Bounds from closed walks for the mass-imbalanced Hubbard model on a two-dimensional net with four-rings, hexagons and five sites per cell at n = 1

Spin-½ electrons move on an infinite two-dimensional lattice with sites A, B, C, D and E in each cell. Each cell's bonds, with the far end's cell offset in brackets, are of three types:
  α: A–C, A–E, C–A(1,0), E–A(1,0)
  β: B–D, D–B(1,0)
  γ: D–E, C–B(0,1)
Coordination numbers are 4 for A, and 3 for B, C, D and E.

  H = Σ_bonds [−t↑ T↑_ij − t↓ T↓_ij] + Σ_sites U d_i,

with T↑_ij = c†_i↑ c_j↑ + h.c., T↓_ij = c†_i↓ c_j↓ + h.c., n_i = n_i↑ + n_i↓ and d_i = n_i↑ n_i↓. Here t↑ = 1, t↓ = 0.6 and U = 2. There is n = 1 electron per site, with any magnetization, and e is the ground-state energy per site. What do closed walks prove about e and ⟨d⟩?

Bounds are rounded outwards (lower ones down, upper ones up). Gaps come from the printed bounds, as does the percentage after “at least”, which is rounded down.

The Langer–Mattis bound. The lattice is bipartite, so averaging over particle–hole conjugation makes every ⟨n_iσ⟩ = ½. Then b_iσ = (2n_i,−σ − 1)c_iσ has {b, b†} = 1 and ⟨{c, b†}⟩ = 0, so c and b obey Pauli's principle as two orbitals would. Since d = (c†b + b†c)/4 + n_σ/2, H is quadratic in them apart from U/4 per site, and a level ε of the spin-up hopping matrix gives the block [[ε, 0.3125], [0.3125, 0]] for spin up and 0.6 times that for spin down, with U shared in the ratio of the hoppings. Filling the negative levels gives
  e ≥ 0.5 − avg √(0.64ε² + 0.25),
where avg is the mean over that matrix's spectrum. The Fermi sea of the mean hopping in a staggered magnetic field ±Δ has ⟨d_i⟩ = ¼ − m_i², m_i being its staggered shift of ⟨n_i↑⟩. With |U|m² ≥ 2Δm − Δ²/|U|,
  e ≤ 0.5 + Δ²/2 − avg √(0.64ε² + Δ²).

At wave vector k the levels solve ε⁵ − (8 + 6 cos k₁)ε³ + (17 + 20 cos k₁ + 4 cos 2k₁)ε + 6 cos k₂ + 2 cos(k₁ + k₂) + 6 cos(k₁ − k₂) + 2 cos(2k₁ − k₂) = 0. Let w count the walks of j steps to each site. Then Σw², averaged over the start, is M_2j = avg ε^2j.
  From A, by j:
    1: 1 on C(−1,0), E(−1,0), C, E. Σw² = 4.
    2: 4 on A; 2 on A(−1,0), A(1,0); 1 on D(−1,0), B(−1,1), D, B(0,1). Σw² = 28.
    3: 7 on C(−1,0), E(−1,0), C, E; 2 on C(−2,0), E(−2,0), D(−1,1), B, C(1,0), E(1,0); 1 on D(−2,1), B(−1,0), D(0,1), B(1,0). Σw² = 224.
    4: 28 on A; 18 on A(−1,0), A(1,0); 10 on D(−1,0), B(−1,1), D, B(0,1); 4 on A(−2,0), A(2,0); 3 on D(−2,0), B(−2,1), D(1,0), B(1,1); 2 on E(−1,1), C(0,−1); 1 on E(−2,1), C(−1,−1), E(0,1), C(1,−1). Σw² = 1912.
    5: 56 on 4 sites; 25 on 4 sites; 22 on D(−1,1), B; 14 on 4 sites; 4 on 4 sites; 3 on 8 sites; 1 on 4 sites. Σw² = 16936.
  From B (and likewise D), by j:
    1: 1 on D(−1,0), C(0,−1), D. Σw² = 3.
    2: 3 on B; 1 on B(−1,0), E(−1,0), A(0,−1), E, A(1,−1), B(1,0). Σw² = 15.
    3: 5 on D(−1,0), C(0,−1), D; 2 on C(−1,−1), E(0,−1), A, C(1,−1); 1 on D(−2,0), E(−1,−1), A(−1,0), E(1,−1), A(1,0), D(1,0). Σw² = 97.
    4: 15 on B; 10 on A(0,−1), A(1,−1); 8 on B(−1,0), E(−1,0), E, B(1,0); 3 on A(−1,−1), C(−1,0), C, A(2,−1); 2 on E(−2,0), D(0,−1), E(1,0); 1 on B(−2,0), C(−2,0), D(−1,−1), D(1,−1), C(1,0), B(2,0). Σw² = 735.
  From C (and likewise E), by j:
    1: 1 on A, B(0,1), A(1,0). Σw² = 3.
    2: 3 on C; 2 on E; 1 on C(−1,0), E(−1,0), D(−1,1), D(0,1), C(1,0), E(1,0). Σw² = 19.
    3: 7 on A, A(1,0); 5 on B(0,1); 2 on A(−1,0), B(−1,1), D, B(1,1), A(2,0); 1 on D(−1,0), E(−1,1), E(0,1), D(1,0). Σw² = 147.
    4: 19 on C; 16 on E; 11 on C(−1,0), C(1,0); 10 on E(−1,0), E(1,0); 8 on D(−1,1), D(0,1); 3 on B, B(1,0); 2 on C(−2,0), E(−2,0), D(−2,1), A(0,1), D(1,1), C(2,0), E(2,0); 1 on B(−1,0), A(−1,1), A(1,1), B(2,0). Σw² = 1237.
Carried on to j = 6, this gives M_2 = (4 + 2 × 3 + 2 × 3)/5 = 3.2, M_4 = (28 + 2 × 15 + 2 × 19)/5 = 19.2, M_6 = (224 + 2 × 97 + 2 × 147)/5 = 142.4, M_8 = (1912 + 2 × 735 + 2 × 1237)/5 = 1171.2, M_10 = 10195.2 and M_12 = 91862.4.

In x = ε², the square root has negative even derivatives and positive odd ones. So Gauss's quadrature overestimates its mean, and Radau's, with an extra node at x = 0, underestimates it.
  One Gauss node, at M_2: e ≥ 0.5 − √(0.64 × 3.2 + 0.25) ≥ −1.0160.
  One Radau node, at M_4/M_2 = 6 with weight M_2²/M_4 = 8/15, and Δ = 0.6: 0.5 + 0.18 − (7/15) × 0.6 − (8/15)√(0.64 × 6 + 0.36) gives e ≤ −0.6930.
More nodes are zeros of the orthogonal polynomials P_(j+1) = εP_j − a_j P_(j−1), with a_j = 3.2, 2.8, 85/28, 1243/476, 50162/21131, ≈2.8588. Numbers marked ≈ are rounded from exact fractions, which the later steps use. Each sum is of weight × square root, and its bound is certified from unrounded values.
  Gauss, to M_6: 28x² − 253x + 272 = 0 at 1.24727 and 7.78845; 0.70147 × 1.02384 + 0.29853 × 2.28793 ≈ 1.40121, so e ≥ −0.9013.
  Radau, to M_8, Δ = 0.51: 34x² − 396x + 863 = 0 at 2.90272 and 8.74434; 0.28807 × 0.51000 + 0.51790 × 1.45528 + 0.19403 × 2.42002 ≈ 1.37016, so e ≤ −0.7401.
  Gauss, to M_10: 1243x³ − 17428x² + 58212x − 28664 = 0 at 0.59335, 4.22174 and 9.20583; 0.48309 × 0.79356 + 0.37022 × 1.71811 + 0.14669 × 2.47825 ≈ 1.38297, so e ≥ −0.8830.
  Radau, to M_12, Δ = 0.47: 3583x³ − 60480x² + 287100x − 342618 = 0 at 1.80864, 5.55714 and 9.51393; 0.21860 × 0.47000 + 0.42535 × 1.17407 + 0.24180 × 1.94357 + 0.11425 × 2.51193 ≈ 1.35908, so e ≤ −0.7486.
Walks of 16 steps give −0.8785 ≤ e ≤ −0.7510, and of 24 steps give −0.8765 ≤ e ≤ −0.7520, and of 32 steps give −0.8763 ≤ e ≤ −0.7522, in <0.1 s. By Radau's rule the lower formula is at most −0.8762.

Anderson's bound instead spreads one cell of H − μN over equivalent terms of an operator h on the sites A00 B00 D00 E00 A10 B10, numbered from 1, and takes its lowest level over all particle numbers. Sites are named by position, so B10 is site B of cell (1,0). The best weights, at μ = 1, round to
  h = −2.4(T↓_14 + T↓_45)/2 − 1.2(T↓_23 + T↓_36)/2 − 1.2 T↓_34 − 4(T↑_14 + T↑_45)/2 − 2(T↑_23 + T↑_36)/2 − 2 T↑_34 + 2(d_1 + d_5)/2 + 4 d_3 + 4 d_4 − (n_1 + n_5)/2 − 2 n_3 − 2 n_4.
With 0, 1, 2, … electrons the lowest levels are about 0.00, −5.16, −7.93, −9.49, −10.18, −10.435, −10.435, −10.435, −10.18, −9.49, −7.93, −5.16, 0.00. The proved minimum gives e ≥ [−10.4352 + 1 × 5]/5 ≥ −1.0871.
Below, U varies, and the best bounds' gap is relative to |upper bound|.
U | Langer–Mattis | cluster | upper bound | gap
0.5 | −1.1218 | −1.3861 | −1.0988 | 2.1%
1 | −1.0279 | −1.2788 | −0.9777 | 5.1%
2 | −0.8763 | −1.0871 | −0.7522 | 16%
4 | −0.6640 | −0.7900 | −0.4639 | 43%
8 | −0.4308 | −0.4590 | −0.2489 | 73%
The cluster is better in no row. At large U the two formulas tend to −4.096/|U| and −2.048/|U|.

At U = 2, a Hartree–Fock state in a doubled cell (local spins up to 0.25, hardly any net spin, densities that differ by up to 0.09 on equivalent sites) improves the upper bound to −0.7550, so at least 2% of the gap between the two 32-step bounds lies on the upper side. Thus −0.8763 ≤ e ≤ −0.7550. The lower bound comes from walks of 32 steps, by a separate certificate that is not shown. Since e is concave in U with slope ⟨d⟩, the chord to U = 8 gives ⟨d⟩ ≥ (−0.4308 + 0.7550)/6 ≥ 0.054, and that to U = 0 gives ⟨d⟩ ≤ (−0.7550 + 1.2349)/2 ≤ 0.240. The bound −1.2349 at U = 0 is from the same Gauss rule. Uncertified, the lower formula's slope is 0.133, and the best trial state has 0.200.